One electron in B₂He₃¹⁵⁺, with neighbouring nuclei 0.8 bohr apart

Nuclei of charges 5, 5, 2, 2 and 2 are fixed at the two apices and then the waist of a triangular bipyramid with all edges 0.8 bohr. In atomic units and in the continuum, an electron has h = −∇²/2 − Σ Zₖ/rₖ. Bound its lowest level E.

Final and intermediate bounds are rounded outwards (lower ones down, upper ones up), with their coefficients rounded in the safe direction and distances between nuclei down. Gaps come from the printed bounds.

1. The united atom. With kinetic shares 5/16, 5/16, 1/8, 1/8, 1/8, h is an average of atoms of charge 16, so E ≥ −16²/2 = −128.

2. One function on each nucleus. With K = (κ² − ∇²)/2, each 1/rₖ is K/κ on e^(−κrₖ) and at most K/(2κ) on its K-orthogonal complement (Coulomb Sturmians). In K's inner product their normalized overlap is S = (1 + κd)e^(−κd) at distance d. So h's nth level is at least −κ²/2 if Σ Zₖ + λₙ ≤ 2κ, where λₙ is the nth largest eigenvalue of SₖₗZₗ.
At κ = 10.6, S is at most 0.0020 (d = 0.8) and 0.0001 (d = 0.8√(8/3)), and λ₁ is at most the largest row sum with the weights 1, 1, 0.01, 0.01, 0.01:
nuclei 1 and 2: 5 + 0.06·0.0020 + 5·0.0001 ≤ 5.001
nuclei 3, 4 and 5: 2 + (10.04·0.0020)/0.01 = 4.008
As 16 + 5.001 ≤ 2·10.6, E ≥ −10.6²/2 = −56.18.

3. A ball around each nucleus. For any vector field F, −∇² ≥ div F − F². Take F outward, of size Z(1 − x²) with x = r/a, in disjoint balls of radius a, and zero outside. In a ball that leaves the potential −W, with W ≤ Z²(1 − x²)²/2 + 2Zx/a + Σ Zₖ/(dₖ − ax), summed over the other nuclei at distances dₖ. That sum is convex, so it lies below its chord. The resulting quartic is convex for x ≥ 0.6, and below that x² − x⁴/2 ≥ 0.82x². Outside the balls the attraction is harmonic, so it peaks on a surface, where it's below W. Hence E ≥ −max W.
Nuclei 1 and 2, a = 0.44: the chord runs from 6/0.8 + 5/1.306 ≤ 11.33 to 6/0.36 + 5/0.866 ≤ 22.45, so
W ≤ 23.83 + 33.85x − 25x² + 25x⁴/2 ≤ max(23.83 + 0.6·33.85 − 0.36·20.5, 45.18) = 45.18.
Nuclei 3, 4 and 5, a = 0.36: the chord runs from 14/0.8 = 17.5 to 14/0.44 ≤ 31.82, so
W ≤ 19.5 + 25.44x − 4x² + 2x⁴ ≤ max(19.5 + 0.6·25.44 − 0.36·3.28, 42.94) = 42.94.
So E ≥ −45.18.

4. A trial state. Put e^(−s) at nucleus 1, with s = 5r. Its kinetic energy is (1/2)·5², and its potential is 5·v(s), with v = 1/s − (1/s + 1)e^(−2s).
Charge 5 at the centre: v = 1.
Charge 6 at distance 0.8: s = 4 and v ≥ 0.24958.
Charge 5 at distance 0.8√(8/3): s ≤ 6.5320 and v ≥ 0.15309.
So E ≤ (1/2)·5² − 5·(5 + 6·0.24958 + 5·0.15309) ≤ −23.81.

Result: −45.18 ≤ E ≤ −23.81. Relative to the trial state's total binding, 23.81, the gaps are 438% (united atom), 136% (Sturmians) and 89.8% (balls). A Gaussian basis gives −24.84 (uncertified), 20.34 above the lower bound and 1.03 below the upper. The nuclei repel by 72/0.8 + 25/(0.8√(8/3)) ≥ 109.13, so the total is at least 63.95, above the −25/2 of separated nuclei.

Second case. Nuclei of charges 5, 5, 2, 2 and 2 are fixed at the two apices and then the waist of a triangular bipyramid with all edges 1.65 bohr.

1. The united atom. As in the last case.

2. A ball around each nucleus.
Nuclei 1 and 2, a = 0.9075: the chord runs from 6/1.65 + 5/2.694 ≤ 5.493 to 6/0.7425 + 5/1.7865 ≤ 10.88, so
W ≤ 17.993 + 16.41x − 25x² + 25x⁴/2 ≤ max(17.993 + 16.41²/(4·20.5), 21.903) ≤ 21.91.
Nuclei 3, 4 and 5, a = 0.7425: the chord runs from 14/1.65 ≤ 8.485 to 14/0.9075 ≤ 15.43, so
W ≤ 10.485 + 12.34x − 4x² + 2x⁴ ≤ max(10.485 + 0.6·12.34 − 0.36·3.28, 20.825) ≤ 20.83.
So E ≥ −21.91.

3. A trial state. Put e^(−s) at nucleus 1, with s = 5r. Its kinetic energy is (1/2)·5², and its potential is 5·v(s), with v = 1/s − (1/s + 1)e^(−2s).
Charge 5 at the centre: v = 1.
Charge 6 at distance 1.65: s = 8.25 and v ≥ 0.12121.
Charge 5 at distance 1.65√(8/3): s ≤ 13.473 and v ≥ 0.074222.
So E ≤ (1/2)·5² − 5·(5 + 6·0.12121 + 5·0.074222) ≤ −17.99.

Result: −21.91 ≤ E ≤ −17.99. Relative to the trial state's total binding, 17.99, the gaps are 612% (united atom) and 21.8% (balls). The nuclei repel by 72/1.65 + 25/(1.65√(8/3)) ≥ 52.91, so the total is at least 31, above the −25/2 of separated nuclei.

Third case. Nuclei of charges 5, 5, 2, 2 and 2 are fixed at the two apices and then the waist of a triangular bipyramid with all edges 3 bohr.

1. The united atom. As in the last case.

2. A ball around each nucleus.
Nuclei 1 and 2, a = 1.65: the chord runs from 6/3 + 5/4.898 ≤ 3.021 to 6/1.35 + 5/3.248 ≤ 5.984, so
W ≤ 15.521 + 9.024x − 25x² + 25x⁴/2 ≤ max(15.521 + 9.024²/(4·20.5), 12.045) ≤ 16.52.
Nuclei 3, 4 and 5, a = 1.35: the chord runs from 14/3 ≤ 4.667 to 14/1.65 ≤ 8.485, so
W ≤ 6.667 + 6.781x − 4x² + 2x⁴ ≤ max(6.667 + 0.6·6.781 − 0.36·3.28, 11.448) ≤ 11.45.
So E ≥ −16.52.

3. A trial state. Put e^(−s) at nucleus 1, with s = 5r. Its kinetic energy is (1/2)·5², and its potential is 5·v(s), with v = 1/s − (1/s + 1)e^(−2s).
Charge 5 at the centre: v = 1.
Charge 6 at distance 3: s = 15 and v ≥ 0.066666.
Charge 5 at distance 3√(8/3): s ≤ 24.495 and v ≥ 0.040824.
So E ≤ (1/2)·5² − 5·(5 + 6·0.066666 + 5·0.040824) ≤ −15.52.

Result: −16.52 ≤ E ≤ −15.52. Relative to the trial state's total binding, 15.52, the gaps are 725% (united atom) and 6.4% (balls). The nuclei repel by 72/3 + 25/(3√(8/3)) ≥ 29.10, so the total is at least 12.58, above the −25/2 of separated nuclei.